A Delsarte–Yudin test of an eigenspace embedding of the triangular graph T(7) as a ground state of 1/(r² + 1) on S¹³

N = 21 classical particles lie on the unit sphere in ℝ¹⁴, and r is the chord between two. The energy E sums 1/(r² + 1) over all 210 pairs, and E₀ is its minimum. The candidate is the vertices of the triangular graph T(7), which is distance-regular with intersection array {10, 4; 1, 4}, projected on the eigenspace −2 of its adjacency matrix and normalized.

Bounds are rounded outwards (lower ones down, upper ones up). Unlike other decimals, differences from a bound (also as percentages) use its printed value.

A vertex has 10, 10 others at graph distances 1, 2. The eigenvalue equation for the inner products t_i at distance i reads 10t₁ = −2, 1 + 5t₁ + 4t₂ = −2t₁, so they are −1/5, 1/10. Their squares sum to 3/2 over all vertices, which confirms the dimension 21/(3/2) = 14.

With t = x·y = 1 − r²/2, a pair has f(t) = 1/(3 − 2t). The zonal polynomials of S¹³ are P₁ = t, P₂ = (14t² − 1)/13, P₃ = (16t³ − 3t)/13, … Decimals are calculated from unrounded values, and then rounded.
t | partners n | f | P₂ | P₃
−1/5 | 10 | 5/17 | −11/325 | 59/1625
1/10 | 10 | 5/14 | −43/650 | −71/3250
So E/N = ½ Σ n f = 775/238. The candidate's structure factors S_k = 1 + Σ n P_k are S₁ = 0, S₂ = 0, S₃ = 372/325, so it's a 2-design. Any configuration's S_k are sums of squares, and for h = Σ c_k P_k,
2E/N = 21c₀ − h(1) + Σ n (f − h) + Σ_(k≥1) c_k S_k.
A bound needs h ≤ f and c₁, c₂, … ≥ 0.

Interpolating f at its own −1/5, −1/5, 1/10, 1/10 gives Newton coefficients 5/17, 50/289, 250/2023, 1250/14161, and h = 68205/198254 + (27075/113288) P₁ + (1625/11662) P₂ + (8125/113288) P₃. It proves E₀/N ≥ 3.2152, and misses the candidate by (c₃S₃)/2 ≈ 0.041.

In an ideal 2-design, the 20 partners would have Σt = −1, Σt² = 1/2. Radau quadrature puts them at −1 and the root of 38t + 1, with weights 0.49, 19.51. The divided differences of f at −1, −1/38, −1/38 are
order 0: 1/5, 19/58, 19/58
order 1: 19/145, 361/1682
order 2: 361/4205
Newton's products expand as
t + 1 = 1 + P₁
(t + 1)(t + 1/38) = 13/133 + (39/38) P₁ + (13/14) P₂
So h = 9991/29435 + (1843/8410) P₁ + (4693/58870) P₂. The slack f − h = (361/4205)(t + 1)(t + 1/38)²/(3/2 − t) is nonnegative on [−1, 1). Hence E₀/N ≥ (21c₀ − h(1))/2 = (21 × 9991/29435 − 2684/4205)/2, and
3.2448 ≤ E₀/N ≤ 3.2564.

These bounds differ by 0.0116, which is 6.0% of the 0.193 saved over random positions. Of the slack, 53.1% comes from t = −1/5 and 46.9% from t = 1/10. The candidate is not a ground state: numerical descent reaches a verified E/N ≤ 3.2502, which is below the candidate's E/N by 0.00610, or 53% of the gap. So 3.2448 ≤ E₀/N ≤ 3.2502.

Lower degrees give 3.225 (degree 1, contacts at −0.05).